A ground-state bootstrap for a spin-½ chain of period two with XX, ZX and YY terms

Each cell n ∈ ℤ has two spins ½, with Pauli matrices (Xₙ, Yₙ, Zₙ) and (X′ₙ, Y′ₙ, Z′ₙ), and

H = Σₙ [X′ₙXₙ₊₁ − 0.5 Z′ₙXₙ₊₁ + 2 YₙY′ₙ].

Without a trial state, bound ⟨YₙY′ₙ⟩ and the energy per cell, e, in every translation-invariant ground state.

Bounds are rounded outwards (lower ones down, upper ones up). Widths and percentages come from the printed bounds.

A ground state is stationary and no local operator A can lower its energy, so ⟨[H, A]⟩ = 0 and ⟨A†[H, A]⟩ ≥ 0. For example,

[H, Xₙ] = 2i(−2ZₙY′ₙ),
[H, Zₙ] = 2i(−X′ₙ₋₁Yₙ + 0.5Z′ₙ₋₁Yₙ + 2XₙY′ₙ),
[H, X′ₙ] = 2i(−2YₙZ′ₙ − 0.5Y′ₙXₙ₊₁),
[H, Z′ₙ] = 2i(2YₙX′ₙ − Y′ₙXₙ₊₁).

A semidefinite program over locally translation-invariant density matrices on four spins (ordered 1, 1′, 2, …) gives only ⟨YₙY′ₙ⟩ ≥ −1. Each line adds one equation, or the real part of one inequality, rescaled and with its strings translated to the origin. It was picked for its gain and brevity, from up to 12 violated ones tried at that step. Its value at the previous optimum and the program's new bound follow. Any last steps that gained almost nothing are left out.
- A = 3Y′₁ − iZ′₁X₂: ⟨8Y₁Y′₁ + 20X′₁X₂ − 9Z′₁X₂⟩ ≤ −12 (was −8.00), and now ⟨YₙY′ₙ⟩ ≥ −0.982.

Starting afresh from ⟨YₙY′ₙ⟩ ≤ 1:
- A = 2X₁ + iZ₁Y′₁: ⟨10Y₁Y′₁ + 2X′₁X₂ − Z′₁X₂⟩ ≤ −8 (was 10.00), and now ⟨YₙY′ₙ⟩ ≤ −0.625.

Starting afresh from e ≤ 2.292:
- A = Z₁ − iX₁Y′₁: ⟨4Y₁Y′₁ + 2X′₁X₂ − Z′₁X₂⟩ ≤ −4 (was 4.58), and now e ≤ −1.999.

The state may be averaged over complex conjugation and over the Pauli strings that commute with H, which settles many equations. With the remaining ones that fit the window (for single strings A within it), and the inequalities of all A on k adjacent spins, the bounds are as follows. Widths are those of e, relative to the estimate |e| ≈ 2.15957 from the trial state below.

spins | k | equations | ⟨YₙY′ₙ⟩ | e | width / |e| | time
3 | 1 | 2 | −1 to 0.001 | −2.292 to 0.001 | 106% | 0.04 s
4 | 2 | 2 | −0.964 to −0.666 | −2.292 to −2.028 | 12% | 0.07 s
5 | 3 | 18 | −0.923 to −0.800 | −2.197 to −2.070 | 5.9% | 0.2 s
6 | 4 | 24 | −0.920 to −0.876 | −2.197 to −2.135 | 2.9% | 2 s
7 | 4 | 136 | −0.918 to −0.889 | −2.173 to −2.151 | 1.0% | 8 s

A matrix-product state of bond dimension 16 has ⟨YₙY′ₙ⟩ = −0.9166 and proves e ≤ −2.15957. On seven spins:

conditions | ⟨YₙY′ₙ⟩
equations only | −0.937 to 0.937
equations, k = 1 | −0.937 to 0.001
equations, k = 2 | −0.923 to −0.783
equations, k = 3 | −0.921 to −0.820
equations, k = 4 | −0.918 to −0.889
e ≤ −2.15957 only | −0.948 to −0.837
equations, k = 4, e ≤ −2.15957 | −0.918 to −0.889

The interval from commutators, of width 0.029, is 3.8 times narrower than the one from the trial energy, of width 0.111. On seven spins positivity alone gives e ≥ −2.173, and commutators add nothing to these digits. Without a trial state, the best bounds are −0.918 ≤ ⟨YₙY′ₙ⟩ ≤ −0.889 and −2.173 ≤ e ≤ −2.151. They come from the first table's row for seven spins. The programs' certificates are not printed.